Anticommutation bounds for the Kitaev–Heisenberg model on a 12-site fragment of the honeycomb lattice

With Pauli matrices X, Y, Z on 12 sites, H is the sum of
5XᵢXⱼ + YᵢYⱼ + ZᵢZⱼ on i–j = 1–2, 3–6, 4–7, 8–9, 10–12
XᵢXⱼ + 5YᵢYⱼ + ZᵢZⱼ on i–j = 2–5, 6–9, 10–11
XᵢXⱼ + YᵢYⱼ + 5ZᵢZⱼ on i–j = 2–3, 5–8, 6–7, 9–10
Bound its lowest eigenvalue E₀.

Bounds, including those on the stars' eigenvalues, are rounded outwards (lower ones down, upper ones up). Percentages come from the printed bounds.

The 36 terms alone give E₀ ≥ −12×5 − 24×1 = −84. If strings P anticommute in pairs, (Σ cP)² = Σ c². Split H into such groups, and add up their minima:
  5X₁X₂ + 5Y₂Y₅ + 5Z₂Z₃ ≥ −√75
  Y₁Y₂ + Z₂Z₅ + X₂X₃ ≥ −√3
  Z₁Z₂ + X₂X₅ + Y₂Y₃ ≥ −√3
  5X₃X₆ + 5Y₆Y₉ + 5Z₆Z₇ ≥ −√75
  Y₃Y₆ + Z₆Z₉ + X₆X₇ ≥ −√3
  Z₃Z₆ + X₆X₉ ≥ −√2
  5X₄X₇ + Y₆Y₇ ≥ −√26
  Y₄Y₇ ≥ −1
  Z₄Z₇ ≥ −1
  5X₈X₉ + 5Z₅Z₈ ≥ −√50
  Y₈Y₉ + X₅X₈ ≥ −√2
  Z₈Z₉ + Y₅Y₈ ≥ −√2
  5X₁₀X₁₂ + 5Y₁₀Y₁₁ + 5Z₉Z₁₀ ≥ −√75
  Y₁₀Y₁₂ + Z₁₀Z₁₁ + X₉X₁₀ ≥ −√3
  Z₁₀Z₁₂ + X₁₀X₁₁ + Y₉Y₁₀ ≥ −√3
So E₀ ≥ −3×√75 − 5×√3 − 3×√2 − √26 − 2×1 − √50 ≥ −53.054.

Halving some terms between two groups does better:
  5X₁X₂ + 5Y₂Y₅ + 5Z₂Z₃ ≥ −√75
  Y₁Y₂ + Z₂Z₅ + X₂X₃ ≥ −√3
  Z₁Z₂ + X₂X₅ + Y₂Y₃ ≥ −√3
  5X₃X₆ + 5Y₆Y₉ + 2.5Z₆Z₇ ≥ −7.5
  Y₃Y₆ + Z₆Z₉ + 0.5X₆X₇ ≥ −1.5
  Z₃Z₆ + X₆X₉ + 0.5Y₆Y₇ ≥ −1.5
  5X₄X₇ + 2.5Z₆Z₇ ≥ −√31.25
  Y₄Y₇ + 0.5X₆X₇ ≥ −√1.25
  Z₄Z₇ + 0.5Y₆Y₇ ≥ −√1.25
  5X₈X₉ + 5Z₅Z₈ ≥ −√50
  Y₈Y₉ + X₅X₈ ≥ −√2
  Z₈Z₉ + Y₅Y₈ ≥ −√2
  5X₁₀X₁₂ + 5Y₁₀Y₁₁ + 5Z₉Z₁₀ ≥ −√75
  Y₁₀Y₁₂ + Z₁₀Z₁₁ + X₉X₁₀ ≥ −√3
  Z₁₀Z₁₂ + X₁₀X₁₁ + Y₉Y₁₀ ≥ −√3
So E₀ ≥ −2×√75 − 4×√3 − 7.5 − 2×1.5 − √31.25 − 2×√1.25 − √50 − 2×√2 ≥ −52.475.

Or split H into stars, each with half of each of one site's bonds. Their lowest eigenvalues are at least −3.5 for {1,4,11,12}, −5.925 for {2,6,9,10} and −4.773 for {3,5,7,8}, so E₀ ≥ −56.792.

From above, take a stabilizer state with X₃X₆ = Y₃Y₆ = X₄X₇ = Y₄Y₇ = X₈X₉ = Y₈Y₉ = X₂X₅ = Y₂Y₅ = X₁₀X₁₁ = Y₁₀Y₁₁ = −1. Then Z₃Z₆ = −X₃X₆·Y₃Y₆ = −1, Z₄Z₇ = −X₄X₇·Y₄Y₇ = −1, Z₈Z₉ = −X₈X₉·Y₈Y₉ = −1, Z₂Z₅ = −X₂X₅·Y₂Y₅ = −1 and Z₁₀Z₁₁ = −X₁₀X₁₁·Y₁₀Y₁₁ = −1. The other 21 terms average 0, as each anticommutes with one of these (X₁X₂ with Y₂Y₅, Y₁Y₂ with X₂X₅, Z₁Z₂ with X₂X₅, X₁₀X₁₂ with Y₁₀Y₁₁, Y₁₀Y₁₂ with X₁₀X₁₁, Z₁₀Z₁₂ with X₁₀X₁₁, X₆X₉ with Y₃Y₆, Y₆Y₉ with X₃X₆, …). So E₀ ≤ −5×5 − 10×1 = −35.

A Lanczos vector on 4096 states certifies E₀ ≤ −48.02356. Relative to that upper bound, the groups are 9.3% off, the stars 18% and the stabilizer state 27%. A moment bound minimizes ⟨H⟩ requiring only ⟨O†O⟩ ≥ 0, for O in the span of 1 and:
  the 36 single Paulis (198 moments after symmetry): no gain over −84
  the 36 terms, knowing only which anticommute (Lovász): E₀ ≥ −52.307, 8.9% off
  the terms, with their true products (534 moments, 0.1 s): E₀ ≥ −51.705, 7.7% off
  + all strings on a site or bond (1248 moments, 0.7 s): E₀ ≥ −49.582, 3.2% off

Uncertified means of each type of term:
term | Lovász | last relaxation | a ground state
XX on 1–2, 3–6, 4–7, … | −0.688 | −0.698 | −0.710
YY on 1–2, 3–6, 4–7, … | −0.688 | −0.624 | −0.615
ZZ on 1–2, 3–6, 4–7, … | −0.688 | −0.655 | −0.591
XX on 2–5, 6–9, 10–11 | −0.589 | −0.555 | −0.570
YY on 2–5, 6–9, 10–11 | −0.589 | −0.541 | −0.533
ZZ on 2–5, 6–9, 10–11 | −0.589 | −0.517 | −0.430
XX on 2–3, 5–8, 6–7, … | −0.567 | −0.509 | −0.517
YY on 2–3, 5–8, 6–7, … | −0.567 | −0.433 | −0.418
ZZ on 2–3, 5–8, 6–7, … | −0.567 | −0.531 | −0.475